Casimir bounds for spins 1/2 on a gyroelongated hexagonal bipyramid

All 14 sites have spin s = 1/2. H = Σ J Sᵢ·Sⱼ over 36 bonds:
J = 1 on the path 1–2–…–12, 1–6, 1–7, 1–8, 1–13, 2–8, 2–9, 2–13, 3–9, 3–10, 3–13, 4–10, 4–11, 4–13, 5–11, 5–12, 5–13, 6–12, 6–13, 7–12, 7–14, 8–14, 9–14, 10–14, 11–14, 12–14
Bound E₀, the lowest of its 16,384 energies, by splitting H into solvable pieces.

Bounds are rounded outwards (lower ones down, upper ones up). Gaps, the slack and its shares come from the printed numbers.

If H is a sum of pieces, E₀ is at least the sum of their lowest eigenvalues. S(A) sums the spins on the sites A, so S(A)² = Σ s(s+1) + 2Σ Sᵢ·Sⱼ. Two such spins of sizes a and b, coupled to c (written a ⊗ b → c), have S(A)·S(B) = [c(c+1) − a(a+1) − b(b+1)]/2. Images are under the 24 symmetries generated by (1 2)(3 6)(4 5)(7 9)(10 12), (1 6 5 4 3 2)(7 12 11 10 9 8) and (1 7 6 12 5 11 4 10 3 9 2 8)(13 14).

Minimizing each bond, E₀ ≥ −36×(1/2)×(1/2 + 1) = −27. That would need S₁₃·S(1…6) = −6×0.75 = −4.5, below its minimum −2.

A star is a site with some of its neighbours. A linear program shares the couplings among stars:
  0.5 S₁₃·S(1…6) ≥ −0.5×(1/2)×(3 + 1) = −1; likewise S₁₄·S(7…12)
  0.5 S₁·S(2,6,7,8,13) ≥ −0.5×(1/2)×(5/2 + 1) = −0.875 [12 images]
Pairs in several pieces get their full J: 2×0.5 = 1 on 1–2, 1–7, 1–13 (and pairs equivalent by symmetry). So E₀ ≥ −2×1 − 12×0.875 = −12.5. No weights do better: ⟨Sᵢ·Sⱼ⟩ = −0.25 on 1–2; −11/24 on 1–7; −1/3 on 1–13 (and images) obeys all such inequalities at this energy. But it makes S(1,2,8)² = 2.25 + 2×(−0.25 − 2×11/24) = −1/12, below its minimum 0.75.

Adding triangles:
  0.25 S(1,2,8)² ≥ 0.25×(1/2)×(3/2) = 0.1875 [12 images]
  0.25 S(1,2,13)² ≥ 0.25×(1/2)×(3/2) = 0.1875 [12 images]
Pairs in several pieces get their full J: 2×0.5 = 1 on 1–2, 1–7, 1–13 (and pairs equivalent by symmetry). Subtract the squares' s(s+1) terms, 18×0.75 = 13.5. So E₀ ≥ 12×0.1875 + 12×0.1875 − 13.5 = −9. Bicliques such as S(1,2)·S(8,13) gain nothing.

S(A)², S(B)² and S(A)·S(B) commute, so mixed pieces are solvable too, bonded or not:
  (11/25) S₁₃·S(1…6) + (13/250) S(1…6)² is least at 1/2 ⊗ 2 → 3/2: (11/25)×(−3/2) + (13/250)×6 = −87/250 [2 images]
  (42/125) S₁·S(2,6,7,8,13) + (27/500) S(2,6,7,8,13)² is least at 1/2 ⊗ 3/2 → 1: (42/125)×(−5/4) + (27/500)×(15/4) = −87/400 [12 images]
  −(13/500) S₁·S(3,4,5,9,13) + (1/250) S(3,4,5,9,13)² is least at 1/2 ⊗ 3/2 → 2: −(13/500)×(3/4) + (1/250)×(15/4) = −9/2000 [24 images]
  −(3/100) S₁·S(3,7,9,12,14) + (1/200) S(3,7,9,12,14)² is least at 1/2 ⊗ 3/2 → 2: −(3/100)×(3/4) + (1/200)×(15/4) = −3/800 [24 images]
  −(9/250) S(1,2,8)·S(3,4,10) + (13/1000) S(1,2,8)² + (13/1000) S(3,4,10)² is least at 1/2 ⊗ 1/2 → 1: −(9/250)×(1/4) + (13/1000)×(3/4) + (13/1000)×(3/4) = 21/2000 [12 images]
  −(3/125) S₁₃·S(1,7,8,9,10) + (1/250) S(1,7,8,9,10)² is least at 1/2 ⊗ 3/2 → 2: −(3/125)×(3/4) + (1/250)×(15/4) = −3/1000 [24 images]
  −(1/125) S₁·S₃ ≥ −(1/125)×(1/2)×(1/2) = −1/500 [12 images]
  −(1/250) S₁·S₉ ≥ −(1/250)×(1/2)×(1/2) = −1/1000 [12 images]
Pairs in several pieces get their full J: 2×42/125 + 27/250 + 13/125 + 2×13/500 + 2×1/100 + 10×1/125 − 9/250 = 1 on 1–2; 27/250 + 13/125 + 2×1/100 + 6×1/125 − 1/125 − 4×13/500 − 2×3/100 − 3×9/250 = 0 on 1–3; 13/125 + 4×1/100 + 4×1/125 − 4×13/500 − 2×9/250 = 0 on 1–4; 2×42/125 + 2×27/250 + 4×13/500 + 2×1/100 + 6×1/125 − 2×3/100 = 1 on 1–7; 2×27/250 + 4×1/125 − 1/250 − 2×13/500 − 4×3/100 − 2×9/250 = 0 on 1–9; 4×1/100 + 4×1/125 − 2×9/250 = 0 on 1–10; 11/25 + 42/125 + 2×27/250 + 6×1/100 + 6×1/125 − 2×3/125 − 2×13/500 = 1 on 1–13; 2×27/250 + 2×1/100 + 2×1/125 − 8×3/125 − 2×3/100 = 0 on 1–14 (and pairs equivalent by symmetry). Subtract the squares' s(s+1) terms, (159/25)×(3/4) = 477/100. So E₀ ≥ −2×87/250 − 12×87/400 − 24×9/2000 − 24×3/800 + 12×21/2000 − 24×3/1000 − 12×1/500 − 12×1/1000 − 477/100 = −1032/125.

Any state's mean energy bounds E₀ from above. A collinear state with 2, 4, 6, 7, 9, 11 down frustrates 1–8, 1–13, 2–9, 3–10, 3–13, 4–11, 5–12, 5–13, 6–7, 8–14, 10–14, 12–14 and gives −24×0.25 + 12×0.25 = −3. In a coupled state Sᵢ acts as gᵢS(A) (projection theorem), with g = 1 at first. Joining A to B adds the energy K times the product S(A)·S(B), where K = Σ J gᵢgⱼ over the bonds between them:
  Align S(1,9) to 1: g = 1/2.
  Align S(2,10) to 1: g = 1/2.
  Align S(6,14) to 1: g = 1/2.
  Align S(11,13) to 1: g = 1/2.
  S(1,9) with S₈, 1 ⊗ 1/2 → 1/2: product (0.75 − 2 − 0.75)/2 = −1, K = 2×1×(1/2) = 1, energy −1; g scales by (2 − 1)/0.75 = 4/3 and −1/3.
  S(6,14) with S₇, 1 ⊗ 1/2 → 1/2: product (0.75 − 2 − 0.75)/2 = −1, K = 2×1×(1/2) = 1, energy −1; g scales by (2 − 1)/0.75 = 4/3 and −1/3.
  S₅ with S(6,7,14), 1/2 ⊗ 1/2 → 1: product (2 − 0.75 − 0.75)/2 = 0.25, K = 1×(2/3) = 2/3, energy 1/6; g scales by 1/2 and 1/2.
  S(5,6,7,14) with S₁₂, 1 ⊗ 1/2 → 1/2: product (0.75 − 2 − 0.75)/2 = −1, K = 1×(1/2) + 2×1×(1/3) + 1×(−1/6) = 1, energy −1; g scales by (2 − 1)/0.75 = 4/3 and −1/3.
  S(1,8,9) with S(2,10), 1/2 ⊗ 1 → 1/2: product (0.75 − 0.75 − 2)/2 = −1, K = 3×1×(1/2)×(2/3) + 1×(−1/3)×(1/2) = 5/6, energy −5/6; g scales by (0.75 − 1)/0.75 = −1/3 and 4/3.
  S(1,2,8,9,10) with S₃, 1/2 ⊗ 1/2 → 0: product (0 − 0.75 − 0.75)/2 = −0.75, K = 2×1×(2/3) + 1×(−2/9) = 10/9, energy −5/6.
  S(5,6,7,12,14) with S(11,13), 1/2 ⊗ 1 → 1/2: product (0.75 − 0.75 − 2)/2 = −1, K = 2×1×(1/2)×(2/3) + 2×1×(4/9)×(1/2) + 1×(−1/3)×(1/2) = 17/18, energy −17/18; g scales by (0.75 − 1)/0.75 = −1/3 and 4/3.
  S₄ with S(5,6,7,11,12,13,14), 1/2 ⊗ 1/2 → 0: product (0 − 0.75 − 0.75)/2 = −0.75, K = 1×(−2/9) + 2×1×(2/3) = 10/9, energy −5/6.
So E₀ ≤ −3×1 + 1/6 − 3×5/6 − 17/18 = −113/18, with S = 0.

method | certified E₀ | relative gap to −7.1074
36 bonds | ≥ −27.0000 | 280%
+ 426 stars | ≥ −12.5000 | 76%
+ 24 triangles | ≥ −9.0000 | 27%
+ 36 bicliques | ≥ −9.0000 | 27%
122 pieces as above | ≥ −8.2560 | 16%
best mixed pieces found on pairs, ≤ 6 connected sites, stars or bicliques (<0.1 s) | ≥ −8.2028 | 15%
SDP, ⟨O†O⟩ ≥ 0 for O linear in the spins (9 moments, <0.1 s) | ≥ −11.2501 | 58%
SDP, O quadratic (168 moments, 0.3 s) | ≥ −7.5647 | 6.4%
collinear | ≤ −3.0000 | 58%
coupled | ≤ −6.2777 | 12%
diagonalization (blocks ≤ 1001, 1 s) | −7.1075 to −7.1074 | 0

Uncertified ⟨Sᵢ·Sⱼ⟩, averaged over images, in the ground state (coupled state in brackets): −0.311 (−0.083) on 1–2, −0.122 (−0.264) on 1–7, −0.160 (−0.176) on 1–13. The last split's slack, −7.1074 + 8.256 = 1.1486, divides among its pieces by how far their means in that state (from unrounded correlations) exceed their minima:
piece | mean | minimum | share with images
0.336 S₁·S(2,6,7,8,13) + 0.054 S(2,6,7,8,13)² | −0.1985 | −0.2175 | 20%
−0.03 S₁·S(3,7,9,12,14) + 0.005 S(3,7,9,12,14)² | 0.0056 | −3/800 | 20%
−0.036 S(1,2,8)·S(3,4,10) + 0.013 S(1,2,8)² + 0.013 S(3,4,10)² | 0.029 | 0.0105 | 19%
−0.026 S₁·S(3,4,5,9,13) + 0.004 S(3,4,5,9,13)² | 0.0041 | −0.0045 | 18%
−0.024 S₁₃·S(1,7,8,9,10) + 0.004 S(1,7,8,9,10)² | 0.0043 | −0.003 | 15%
0.44 S₁₃·S(1…6) + 0.052 S(1…6)² | −0.312 | −0.348 | 6%
−0.008 S₁·S₃ | −0.0010 | −0.002 | 1%
−0.004 S₁·S₉ | −0.0002 | −0.001 | 1%

Diagonalization finds S = 0 for the ground state. It puts other total spins, led by 1, above −6.5147, so at least 0.5927 higher.